When does the truncated Coulomb potential first bind in the s wave? Pointwise and averaged bounds

Take H = −∇² − g v(r) (ħ = 1, mass ½) in the continuum in three dimensions, with v(r) = 1/r for r < 1 and v = 0 beyond. Bound states with ℓ = 0 appear at g = g₁, g₂, …. Write the radial function at zero energy as f, and bound g₁ by iterating from f₀ = 1. Compare the start 1 − r⁴/5, and the case of ℓ = 1.

Bounds are rounded outwards (lower ones down, upper ones up), and Temple's parameter ρ is rounded down. Errors and gaps come from the printed numbers.

Let h = Gf be the bounded solution of −h″ − 2h′/r = v f on r ≤ 1 with h′(1) = −h(1), which joins on to the radial function 1/r outside. G has a positive kernel and eigenvalues 1/gⱼ, so g₁ lies between the extremes of f/Gf for any positive f (Collatz–Wielandt). Put fₙ₊₁ = Gfₙ.

v f₀ = 1/r
f₁ = 1 − r/2
f₀/f₁ has its minimum 1/1 = 1 at r = 0, and has its maximum 1/(1/2) = 2 at r = 1. Indeed f₀ − f₁ = r/2 ≥ 0.
v f₁ = 1/r − 1/2
f₂ = 3/4 − r/2 + r²/12
f₁/f₂ has its minimum 1/(3/4) = 4/3 ≈ 1.3333 at r = 0, and has its maximum (1/2)/(1/3) = 3/2 = 1.5 at r = 1. Indeed f₁ − (4/3)f₂ = r(3 − 2r)/18 ≥ 0.
v f₂ = 3/(4r) − 1/2 + r/12
f₃ = 19/36 − 3r/8 + r²/12 − r³/144
f₂/f₃ has its minimum (3/4)/(19/36) = 27/19 ≈ 1.4211 at r = 0, and has its maximum (1/3)/(11/48) = 16/11 ≈ 1.4545 at r = 1. Then f₄ is found in the same way, but not written out.

G is symmetric, so aᵢ₊ⱼ = ∫₀¹ r² v fᵢ fⱼ dr depends only on i + j, and each aₖ/aₖ₊₁ is a Rayleigh quotient above g₁.
a₀ = 1/2 = 0.5
a₁ = 1/2 − 1/6 = 1/3 ≈ 0.3333333, a₀/a₁ = 3/2 = 1.5
a₂ = 3/8 − 1/6 + 1/48 = 11/48 ≈ 0.2291667, a₁/a₂ = 16/11 ≈ 1.454545
a₃ = 19/72 − 1/8 + 1/48 − 1/720 = 19/120 ≈ 0.1583333, a₂/a₃ = 55/38 ≈ 1.447368
a₄ = 211/1152 − 19/216 + 1/64 − 1/720 + 1/17280 = 473/4320 ≈ 0.1094907, a₃/a₄ = 684/473 ≈ 1.446089

Temple's inequality needs a number ρ ≤ g₂. Here Tr G = ∫₀¹ r v dr = 1, so g₁ ≤ a₁/a₂ ≤ 1.455 gives g₂ ≥ 1/(1 − 1/1.455) ≥ 3.19. With ρ = 3.19, g₁ ≥ (ρaₖ₊₁ − aₖ)/(ρaₖ₊₂ − aₖ₊₁) if the numerator is positive, and k = 0 gives about 0.563333/0.397708. The row for fₙ gives the extremes of fₙ₋₁/fₙ, and then Temple's lower and Rayleigh's upper bound from the unrounded moments up to a₂ₙ, each pair with its relative gap.

iterate | least ratio | greatest | gap/g₁ | Temple | Rayleigh | gap/g₁
f₁ | 1.00 | 2.00 | 69% | 1.416 | 1.4546 | 2.7%
f₂ | 1.33 | 1.500 | 12% | 1.44502 | 1.44609 | 0.074%
f₃ | 1.421 | 1.4546 | 2.3% | 1.445769 | 1.445807 | 0.0026%
f₄ | 1.4407 | 1.4474 | 0.46% | 1.44579553 | 1.44579687 | 0.000093%

A validated node count gives 1.445796490 < g₁ < 1.445796491, and g₂ ≈ 7.618. Measured from the middle of that interval, the last step divided the least ratio's error by 4.9 and Rayleigh's by 28. Knowing g₂ ≥ 7.61 would raise Temple's bound at f₂ to 1.4457885, and cut its error from 0.054% to 0.00055%.

Starting instead from f₀ = 1 − r⁴/5:
v f₀ = 1/r − r³/5
f₁ = 24/25 − r/2 + r⁵/150
f₀/f₁ has its minimum 1/(24/25) = 25/24 ≈ 1.0417 at r = 0, and has its maximum (4/5)/(7/15) = 12/7 ≈ 1.7143 at r = 1. Indeed f₀ − (25/24)f₁ = r(375 − 144r³ − 5r⁴)/720 ≥ 0.
v f₁ = 24/(25r) − 1/2 + r⁴/150
f₂ = 32/45 − 12r/25 + r²/12 − r⁶/6300
f₁/f₂ has its minimum (24/25)/(32/45) = 27/20 = 1.35 at r = 0, and has its maximum (7/15)/(11/35) = 49/33 ≈ 1.4848 at r = 1. Indeed f₁ − (27/20)f₂ = r(6216 − 4725r + 280r⁴ + 9r⁵)/42000 ≥ 0.
a₀ = 1/2 − 1/15 + 1/250 = 164/375 ≈ 0.4373333
a₁ = 12/25 − 1/6 − 4/125 + 8/525 − 1/8250 = 1712/5775 ≈ 0.2964502, a₀/a₁ = 3157/2140 ≈ 1.475234
a₂ = 16/45 − 4/25 + 1/48 − 16/675 + 12/875 − 53/25200 + 1/378000 = 3089/15120 ≈ 0.2042989, a₁/a₂ = 246528/169895 ≈ 1.451061
So a₁/a₂ gives g₁ ≤ 1.4511, an error of 0.37% instead of 0.61%, and f₁/f₂ lies between 1.350 and 1.485, a gap of 9.3% instead of 12%.

For ℓ = 1, the radial function is r f, −h″ − 4h′/r = v f with h′(1) = −3h(1), and aᵢ₊ⱼ = ∫₀¹ r⁴ v fᵢ fⱼ dr. From f₀ = 1:
v f₀ = 1/r
f₁ = 1/3 − r/4
f₀/f₁ has its minimum 1/(1/3) = 3 at r = 0, and has its maximum 1/(1/12) = 12 at r = 1. Indeed f₀ − 3f₁ = 3r/4 ≥ 0.
v f₁ = 1/(3r) − 1/4
f₂ = 5/72 − r/12 + r²/40
f₁/f₂ has its minimum (1/3)/(5/72) = 24/5 = 4.8 at r = 0, and has its maximum (1/12)/(1/90) = 15/2 = 7.5 at r = 1. Indeed f₁ − (24/5)f₂ = 3r(5 − 4r)/100 ≥ 0.
a₀ = 1/4 = 0.25
a₁ = 1/12 − 1/20 = 1/30 ≈ 0.03333333, a₀/a₁ = 15/2 = 7.5
a₂ = 5/288 − 1/60 + 1/240 = 7/1440 ≈ 0.004861111, a₁/a₂ = 48/7 ≈ 6.857143
a₃ = 13/4320 − 1/288 + 1/720 − 1/5040 = 11/15120 ≈ 0.0007275132, a₂/a₃ = 147/22 ≈ 6.681818
a₄ = 5/10368 − 13/21600 + 1/3456 − 1/15120 + 1/161280 = 797/7257600 ≈ 0.0001098159, a₃/a₄ = 5280/797 ≈ 6.624843
Tr G² = 1/36 ≈ 0.027778 and g₁ ≤ a₁/a₂ ≤ 6.858 allow ρ = 12.3. Temple's quotient at f₂ is about 0.00408730/0.000623223, so the moments give 6.558 ≤ g₁ ≤ 6.625, while f₁/f₂ lies between 4.80 and 7.50. These gaps are 1.0% and 41% of the node count's g₁ ≈ 6.594.